Delsarte–Yudin and Cohn–Woo three-point bounds for 14 particles on the sphere S³ with the Yukawa repulsion exp(−2r)/r

N = 14 classical particles lie on the unit sphere in ℝ⁴, and r is the chord between two. The energy E sums exp(−2r)/r over all 91 pairs, and E₀ is its minimum.

Bounds are rounded outwards (lower ones down, upper ones up). The percentages that pairs and triples leave or close come from the printed bounds.

Write exp(−2r)/r as f(t), with t = x·y = 1 − r²/2. The zonal polynomials of S³ are P₁ = t, P₂ = (4t² − 1)/3, P₃ = 2t³ − t, P₄ = (16t⁴ − 12t² + 1)/5, … By the addition theorem, each structure factor S_k = 1 + (1/7) Σ_pairs P_k(t) is a sum of squares. For h = Σ c_k P_k,
E = 98 c₀ − 7 h(1) + Σ_pairs (f − h) + 7 Σ_(k≥1) c_k S_k,
so E₀ ≥ 98 c₀ − 7 h(1) if h ≤ f and c₁, c₂, … ≥ 0.

Where should h touch f? The uniform moments are ⟨t^j⟩ = 0, 1/4, 0, 1/8, … If S₁ to S_m vanished, a particle's 13 partners would have Σ t^j = 14⟨t^j⟩ − 1 = −1, 5/2, −1, 3/4, … up to j = m. Rule m, the Gauss or Radau quadrature for these sums, puts w partners at each root t of a polynomial. As f's derivatives are nonnegative, its Hermite interpolant there is an h ≤ f. Each has c_k ≥ 0, and proves E₀ ≥ 7 Σ w f. The last column is the rule's own 1 + Σ w P_(m+1)(t), which no real configuration can make negative. All entries are calculated from the unrounded t and w.
m | polynomial | t (w) | f(t) | lower bound | S_(m+1)
1 | 13t + 1 | −1/13 (13) | 0.03620 | 3.29 | −3.2
2 | (t + 1)(8t − 1) | −1 (2.33), 1/8 (10.67) | 0.009158, 0.05363 | 4.154 | −2.6
3 | 6t² + 2t − 1 | −0.608 (5.18), 0.274 (7.82) | 0.01545, 0.07459 | 4.6443 | 0
The rule for m = 4 is the same. Rule 3 has S₅ = 3.1, S₆ = 1.6, S₇ = −0.52, S₈ = 0.94, S₉ = 1.1. Imposing S_k ≥ 0 up to k = 16 gives 4.6654.

For an explicit h of degree 3, round the nodes to −0.6, −0.6, 0.3, 0.3 (doubled where h is tangent). Calculated unrounded and shown to 6 decimals, f's divided differences are
order 0: 0.015619, 0.015619, 0.079288, 0.079288
order 1: 0.022343, 0.070744, 0.190656
order 2: 0.053778, 0.133235
order 3: 0.088286
h = 0.015619 + 0.022343(t + 0.6) + 0.053778(t + 0.6)² + 0.088286(t + 0.6)²(t − 0.3)
= 0.03885 + 0.086877t + 0.133235t² + 0.088286t³
= 0.072159 + 0.13102 P₁ + 0.099927 P₂ + 0.044143 P₃.
Here f − h = (t + 0.6)²(t − 0.3)² f⁽⁴⁾(ξ)/24 ≥ 0, h(1) = 0.34725 and E₀ ≥ 4.640.

Could real particles follow rule 3? Call its shells A, B. The polynomials ℓ_a = Σ ℓ_ak P_k that are 1 on shell a and 0 on the others are 0.311 − 1.1339 P₁, 0.689 + 1.1339 P₁. Sums of their products would be uniform averages, so a pair in shell c, at t, would carry 14 Σ ℓ_ak ℓ_bk P_k(t)/n_k − ℓ_a(1)δ_bc − ℓ_b(1)δ_ac triangles with the other sides a and b, where n_k = 1, 4 counts harmonics. The table uses the unrounded t and ℓ.
ab on c | Gram determinant | count
AA on A | −0.556 | 0.266
AB on A | 0.389 | 3.911
BB on A | 0.389 | 3.911
AA on B | 0.389 | 2.589
AB on B | 0.389 | 2.589
BB on B | 0.816 | 4.234
The count is positive, although a negative determinant forbids the triangle, for AA on A. About one particle, each of its B partners would see others at azimuthal cosines −0.738 (×2.589), 0.215 (×4.234), so (from the unrounded values) their structure factors on S² would start 0, 0, 0, 0.94, 3.42, 0.15, −0.28, first negative at k = 7.

For three distinct particles x, y, z let u = x·y, v = x·z, p = y·z − uv and q = (1 − u²)(1 − v²). The zonal polynomials of the azimuths about x become Q₀ = 1, Q₁ = p, Q₂ = (3p² − q)/2, Q₃ = (5p³ − 3pq)/2, Q₄ = (35p⁴ − 30p²q + 3q²)/8, Q₅ = (63p⁵ − 70p³q + 15pq²)/8, … Averaged over triples, M_k[i, j] = 12⟨u^i v^j Q_k⟩ + ⟨u^(i+j) (1 − u²)^k⟩ is positive semidefinite, by the same addition theorem, and the Gram determinant requires q ≥ p². A semidefinite program adds this up to total degree D, and interval arithmetic verifies its bound.
D | moments | nearest shells t (w) with w > 0.06, uncertified | lower bound | seconds
6 | 22 | −0.67 (3.5), −0.4 (2), 0.29 (7.5) | no gain | 0.3
8 | 40 | −0.67 (3.4), −0.41 (2.1), 0.29 (7.5) | 4.6655 | 0.2
10 | 66 | −0.74 (1.6), −0.53 (3.6), −0.01 (0.8), 0.29 (6.7), 0.39 (0.3) | 4.6811 | 0.4
12 | 101 | −0.72 (2.1), −0.53 (2.5), −0.35 (0.8), 0.07 (1), 0.3 (6.6) | 4.6856 | 1.0
14 | 146 | …, −0.65 (2.2), −0.46 (2.1), −0.04 (0.7), 0.23 (1.7), 0.31 (5.4) | 4.6868 | 7.1
16 | 203 | …, −0.51 (2.5), −0.26 (0.5), 0.07 (0.9), 0.28 (2.3), 0.32 (4.4) | 4.6875 | 24

The best of 1000 numerical descents has, numerically, 4 kinds of site (6 + 3 + 3 + 2), with t from −0.714 to 0.339. Its verified energy gives 4.6875 ≤ E₀ ≤ 4.7035. Pairs alone leave 0.81% of the upper bound. Triples close 0% of that at D = 6, 0.3% at D = 8, 41.2% at D = 10, 53.0% at D = 12, 56.2% at D = 14 and 58.0% at D = 16, leaving 0.34%.

At D = 10 the gain over pairs (uncertified) falls to 12% without q ≥ p², 93% without M₀, 20% without M₁ and 13% without M₂. It stays above 95% without any one of M₃, M₄ and M₅. At D = 16, S₁ to S₇ are 0, 0, 0.017, 0.23, 2.7, 1.5, 0.096 in the relaxed optimum (where 0 means under 10⁻⁴) and 8.7×10⁻⁸, 0.00096, 0.072, 0.17, 2.7, 1.5, 0.11 in the trial. On the trial, the certificate's slack comes from M₂ (39%), penalized triangles (30%), M₁ (9%), M₀ (7%), M₅ (7%) and smaller terms (8%). No pair's slack can exceed the gap, so interval bounds on it show that a ground state has every r ≥ 0.54.